Testing whether energies add for an octic potential in five dimensions

(a) A particle in five dimensions has H = −∇² + V with V = r⁸ + 4r⁶ + r⁴/4 (ħ²/2m = 1). E₀ is its lowest energy. The ground state has no node, so work among radial states. Here ∇²ψ = ψ″ + 4ψ′/r, with weight r⁴. Let e₁ and e₂ be the corresponding energies with V replaced by V₁ = r⁸ and by V₂ = 4r⁶ + r⁴/4. Prove or refute the claim E₀ ≥ e₁ + e₂.
(b) A particle in five dimensions has H = −∇² + V with V = r⁸ + 4r⁶ + r⁴/4 (ħ²/2m = 1). E₀ is its lowest energy with angular momentum ℓ = 1. Writing ψ = rYf(r), with Y a spherical harmonic, makes f a radial function in 7 dimensions, with ∇²f = f″ + 6f′/r and weight r⁶. Let e₁ and e₂ be the corresponding energies with V replaced by V₁ = r⁸ and by V₂ = 4r⁶ + r⁴/4. Prove or refute the claim E₀ ≥ e₁ + e₂.
(c) A particle in five dimensions has H = −∇² + V with V = r⁸ + 4r⁶ + r⁴/4 (ħ²/2m = 1). E₀ is its lowest energy with angular momentum ℓ = 3. Writing ψ = r³Yf(r), with Y a spherical harmonic, makes f a radial function in 11 dimensions, with ∇²f = f″ + 10f′/r and weight r¹⁰. Let e₁ and e₂ be the corresponding energies with V replaced by V₁ = r⁸ and by V₂ = 4r⁶ + r⁴/4. Prove or refute the claim E₀ ≥ e₁ + e₂.

Bounds are rounded outwards (lower ones down, upper ones up). Percentages and bounds on e₁ + e₂ come from the rounded numbers as printed.

(a) Adding the two Hamiltonians counts the kinetic energy twice, so the claim is not automatic. For real W(r), integrating ‖ψ′ + Wψ‖² by parts gives H = A†A + U, with A = d/dr + W and U = V + div W − W², where div W = W′ + 4W/r (it is enough to treat ψ that vanish near r = 0). As A†A ≥ 0, H ≥ inf U, and a number lies under U if the difference can be written with no negative term.

For V₁. With W = ar, U = r⁸ − a²r² + 5a, and inf U is largest near a = 2.29. For W = 2r,
  div W = 10 and W² = 4r²
  U = r⁸ − 4r² + 10
  U − 7 = r⁸ − 4r² + 3 = (r² − 1)²(r⁴ + 2r² + 3) ≥ 0
so e₁ ≥ 7.

For V₂. With W = ar, U = 4r⁶ + r⁴/4 − a²r² + 5a, and inf U is largest near a = 2.98. For W = 3r,
  div W = 15 and W² = 9r²
  U = 4r⁶ + r⁴/4 − 9r² + 15
  U − 79/8 = 4r⁶ + r⁴/4 − 9r² + 41/8 = 4r²(r² − 1)² + (33/4)(r² − 26/33)² + 1/264 ≥ 0
so e₂ ≥ 79/8 > 9.87.

For V. The state ψ = e^(−ar²/2) has ⟨rⁿ⁺²⟩/⟨rⁿ⟩ = (n + 5)/(2a), and kinetic energy 5a/2. So ⟨H⟩ = 5a/2 + 3465/(16a⁴) + 315/(2a³) + 35/(16a²), which has a minimum near a = 4.09, and a = 4 gives E₀ ≤ 10 + 3465/4096 + 315/128 + 35/256 = 55065/4096 < 13.45.

So E₀ ≤ 13.45 < 16.87 ≤ e₁ + e₂, and the claim is false. Numerically (uncertified) e₁ ≈ 9.460, e₂ ≈ 12.137 and E₀ ≈ 12.922, so the sum is off by 67% of the zero-point energy.

(b) For real W(r), integrating ‖f′ + Wf‖² by parts gives H = A†A + U, with A = d/dr + W and U = V + div W − W², where div W = W′ + 6W/r (it is enough to treat f that vanish near r = 0).

For V₁. With W = ar, U = r⁸ − a²r² + 7a, and inf U is largest near a = 2.80. For W = 3r,
  div W = 21 and W² = 9r²
  U = r⁸ − 9r² + 21
  U − 12 = r⁸ − 9r² + 9 = (r⁴ − 17/10)² + (17/5)(r² − 45/34)² + 131/850 ≥ 0
so e₁ ≥ 12.

For V₂. With W = ar, U = 4r⁶ + r⁴/4 − a²r² + 7a, and inf U is largest near a = 3.52. For W = 4r,
  div W = 28 and W² = 16r²
  U = 4r⁶ + r⁴/4 − 16r² + 28
  U − 16 = 4r⁶ + r⁴/4 − 16r² + 12 = (r² − 7/6)²(4r² + 4/3) + (33/4)(r² − 10/9)² ≥ 0
so e₂ ≥ 16.

For V. The state f = e^(−ar²/2) has ⟨rⁿ⁺²⟩/⟨rⁿ⟩ = (n + 7)/(2a), and kinetic energy 7a/2. So ⟨H⟩ = 7a/2 + 9009/(16a⁴) + 693/(2a³) + 63/(16a²), which has a minimum near a = 4.60, and a = 9/2 gives E₀ ≤ 63/4 + 1001/729 + 308/81 + 7/36 = 30793/1458 < 21.13.

So E₀ ≤ 21.13 < 28.00 ≤ e₁ + e₂, and the claim is false. Numerically (uncertified) e₁ ≈ 15.166, e₂ ≈ 19.121 and E₀ ≈ 20.449, so the sum is off by 68% of the height above the bottom of the well.

(c) For real W(r), integrating ‖f′ + Wf‖² by parts gives H = A†A + U, with A = d/dr + W and U = V + div W − W², where div W = W′ + 10W/r (it is enough to treat f that vanish near r = 0).

For V₁. With W = ar, U = r⁸ − a²r² + 11a, and inf U is largest near a = 3.67. For W = 4r,
  div W = 44 and W² = 16r²
  U = r⁸ − 16r² + 44
  U − 374/15 = r⁸ − 16r² + 286/15 = (r⁴ − 5/2)² + 5(r² − 8/5)² + 1/60 ≥ 0
so e₁ ≥ 374/15 > 24.93.

For V₂. With W = ar, U = 4r⁶ + r⁴/4 − a²r² + 11a, and inf U is largest near a = 4.40. For W = 4r,
  div W = 44 and W² = 16r²
  U = 4r⁶ + r⁴/4 − 16r² + 44
  U − 32 = 4r⁶ + r⁴/4 − 16r² + 12 = (r² − 7/6)²(4r² + 4/3) + (33/4)(r² − 10/9)² ≥ 0
so e₂ ≥ 32.

For V. Take f = φ = r^(3/2) e^(−7r²/2), so that f′/φ = 3/(2r) − 7r. Averaging over the normalized φ², ⟨rⁿ⁺²⟩/⟨rⁿ⟩ = (n + 14)/14, so ⟨1/r²⟩ = 7/6, ⟨r²⟩ = 1, ⟨r⁴⟩ = 8/7, ⟨r⁶⟩ = 72/49 and ⟨r⁸⟩ = 720/343. Then
  kinetic = ⟨49r² − 21 + 9/(4r²)⟩ = 49 − 21 + 21/8 = 245/8
  potential = ⟨r⁸ + 4r⁶ + r⁴/4⟩ = 720/343 + 288/49 + 2/7 = 2834/343
and E₀ ≤ 245/8 + 2834/343 = 106707/2744 < 38.89.

So E₀ ≤ 38.89 < 56.93 ≤ e₁ + e₂, and the claim is false. Numerically (uncertified) e₁ ≈ 29.195, e₂ ≈ 35.791 and E₀ ≈ 38.578, so the sum is off by 68% of the height above the bottom of the well.